Onsager's bound for 40 ions in an anisotropic harmonic trap

40 classical point ions move in three dimensions, each of charge q = 1. A pair at distance r has the energy qq′/r, and the trap gives each particle (2x² + 3y² + 4z²)/2. Enclose the lowest energy E₀.

Bounds are rounded outwards (lower ones down, upper ones up), and the balanced spring constants down. Gaps come from the printed bounds.

Onsager's idea is to smear each charge over a ball of radius a. By Newton's theorem that can only lower the repulsions, and it adds the self-energy 3q²/(5a). The result is a charged fluid, whose energy is convex in its density, so it can't lie below the fluid's equilibrium.

The fluid. A uniform ellipsoid with charge Q = 40 cancels the trap if its semi-axes have the product 3Q/9 = 40/3 and its depolarizing factors are 2/9, 1/3 and 4/9. The semi-axes X, Y, Z = 3.19719, 2.31629, 1.80044 balance spring constants of 1.99999, 2.99998, 3.99999, just below the true ones, which keeps the bound valid. Its energy is 0.9Q² R_F(X², Y², Z²) = 1440 × 0.41254854 ≈ 594.0699, with Carlson's elliptic integral.

Smearing also raises a particle's trap energy by (9/10)qa². The two costs are least at a³ = (1/3)q, when the ball has the fluid's density, and then total 0.9q²/a. So a = 0.6934, and with the unrounded a each particle costs 1.298025. Subtracting 51.9210 gives E₀ ≥ 542.148.

The best of 300 numerical descents gives 542.148 ≤ E₀ ≤ 543.073. Smearing adds 3.846 to each of its second moments Σqx², which the table compares with the fluid's.
axis | fluid's edge | farthest particle | fluid's moment | crystal's | smeared crystal's
x | 3.20 | 2.65 | 81.78 | 77.99 | 81.84
y | 2.32 | 1.83 | 42.92 | 39.28 | 43.13
z | 1.80 | 1.21 | 25.93 | 22.06 | 25.91

Overlapping balls account for 14.3% of the gap (uncertified, from unrounded values): 138 pairs within 1.39, the closest at 1.05. The rest is the smeared crystal's energy above the fluid's. Relative to the correlation energy, 51.00, by which the crystal undercuts the 594.0699 of the fluid, the gap is 1.8%. Other shapes, each at its best size, do no better:
smearing | lower bound | gap
hollow spheres | 539.55 | 6.9%
Gaussian clouds | 540.38 | 5.3%

By the virial theorem the trap holds a third of E₀, so in any ground state its energy is between 180.716 and 181.025.